First stop band of a dielectric stack of four layers

An infinite stack of period 1 has thicknesses d = 0.2, 0.3, 0.4 and 0.1 and permittivities ε = 2, 4, 9 and 3. Let ν be the period over the vacuum wavelength, and λ = (2πν)². At normal incidence −(p u′)′ = λ w u, with p = 1 and w = ε. Bound the edges ν₁ and ν₂ of the first gap.

Bounds are rounded outwards (lower ones down, upper ones up). Percentages come from the printed numbers, and those after “at least” are rounded down.

The edges are the two lowest antiperiodic eigenvalues λⱼ = 1/xⱼ, and by Hadamard's theorem the period's transfer matrix has (2 + tr T)/4 = Π(1 − λxⱼ). A layer with r = d/p, m = wd and φ² = λrm multiplies (u, pu′) by [[cos φ, r sin φ/φ], [−λm sin φ/φ, cos φ]]. The running product T is a power series with exact rational coefficients, shown here cut short and rounded:

through layer | r | m | T₁₁ | T₁₂ | T₂₁ | T₂₂
1 | 0.2 | 0.4 | 1 − 0.04λ + 0.00026667λ² | 0.2 − 0.0026667λ | −0.4λ + 0.0053333λ² | 1 − 0.04λ + 0.00026667λ²
2 | 0.3 | 1.2 | 1 − 0.34λ + 0.021667λ² | 0.5 − 0.068667λ | −1.6λ + 0.19733λ² | 1 − 0.46λ + 0.030467λ²
3 | 0.4 | 3.6 | 1 − 1.7λ + 0.5854λ² | 0.9 − 0.70867λ | −5.2λ + 3.4373λ² | 1 − 2.98λ + 1.1273λ²
4 | 0.1 | 0.3 | 1 − 2.235λ + 0.95727λ² | 1 − 1.0207λ | −5.5λ + 4.0268λ² | 1 − 3.265λ + 1.3860λ²

The full, unrounded product has
(2 + tr T)/4 ≈ 1 − 1.375 λ + 0.5858063 λ² − 0.09948001 λ³ + 0.009037688 λ⁴ − 0.0005106697 λ⁵ + …

The xⱼ are the Green's operator's eigenvalues, all positive, and Newton's identities give its traces sₙ = Σ xⱼⁿ:
s₁ = Σr Σm/4 = 1×5.5/4 = 1.375
s₂ ≈ 1.375 s₁ − 0.5858063 × 2 ≈ 0.7190124
s₃ ≈ 1.375 s₂ − 0.5858063 s₁ + 0.09948001 × 3 ≈ 0.4815984
s₄ ≈ 1.375 s₃ − 0.5858063 s₂ + 0.09948001 s₁ − 0.009037688 × 4 ≈ 0.3416301
s₅ ≈ 1.375 s₄ − 0.5858063 s₃ + 0.09948001 s₂ − 0.009037688 s₁ + 0.0005106697 × 5 ≈ 0.2492719

Since x₁ ≤ s₁, ν₁ ≥ 0.135 (Lyapunov, Krein). The ratio sₙ/sₙ₋₁ bounds x₁ from below, being a weighted mean of the xⱼ. Likewise the roots of (s₃ − xs₂)(s₅ − xs₄) = (s₄ − xs₃)² are Ritz values, and bound x₁ and x₂ from below. From these s₂ to s₅, x² − 1.07313x + 0.243650 ≈ 0, so x₁ ≥ 0.74692 and x₂ ≥ 0.326. Each leaves less of s₅ for the other: x₁⁵ + x₂⁵ ≤ s₅, with x₂ ≤ x₁, gives x₁ ≤ 0.75517 and x₂ ≤ 0.442. The exact traces confirm all four. Without rounding, in terms of ν = 1/(2π√x), and ending at other traces, against a true gap of about 0.07458 (uncertified, from the roots of 2 + tr T):

last trace | ν₁ | ν₂ | share of the gap proved
1 | ≥ 0.135 | ≥ 0.191 | none
2 | [0.172, 0.221] | ≥ 0.205 | none
3 | [0.179, 0.195] | ≥ 0.211 | 21.5%
4 | [0.1820, 0.1877] | [0.220, 0.440] | 43.3%
5 | [0.1831, 0.1842] | [0.239, 0.279] | 73.5%
6 | [0.183437, 0.183530] | [0.2535, 0.2610] | 93.8%
7 | [0.1834666, 0.1834741] | [0.2572, 0.2585] | 98.9%
8 | [0.1834690, 0.1834697] | [0.25792, 0.25812] | 99.8%
9 | [0.1834692, 0.1834694] | [0.258028, 0.258060] | 99.97%

Nine traces take 35 ms and forbid 0.1834694 < ν < 0.258028, a band 34% as wide as its central frequency. By their upper bounds, the two edges supply at least 54% and 27% of s₁, and 88% and 11% of s₃. The travel time is Σ√(rm) ≈ 0.283 + 0.600 + 1.20 + 0.173, so Bragg's condition gives ν ≈ 0.222, inside the gap.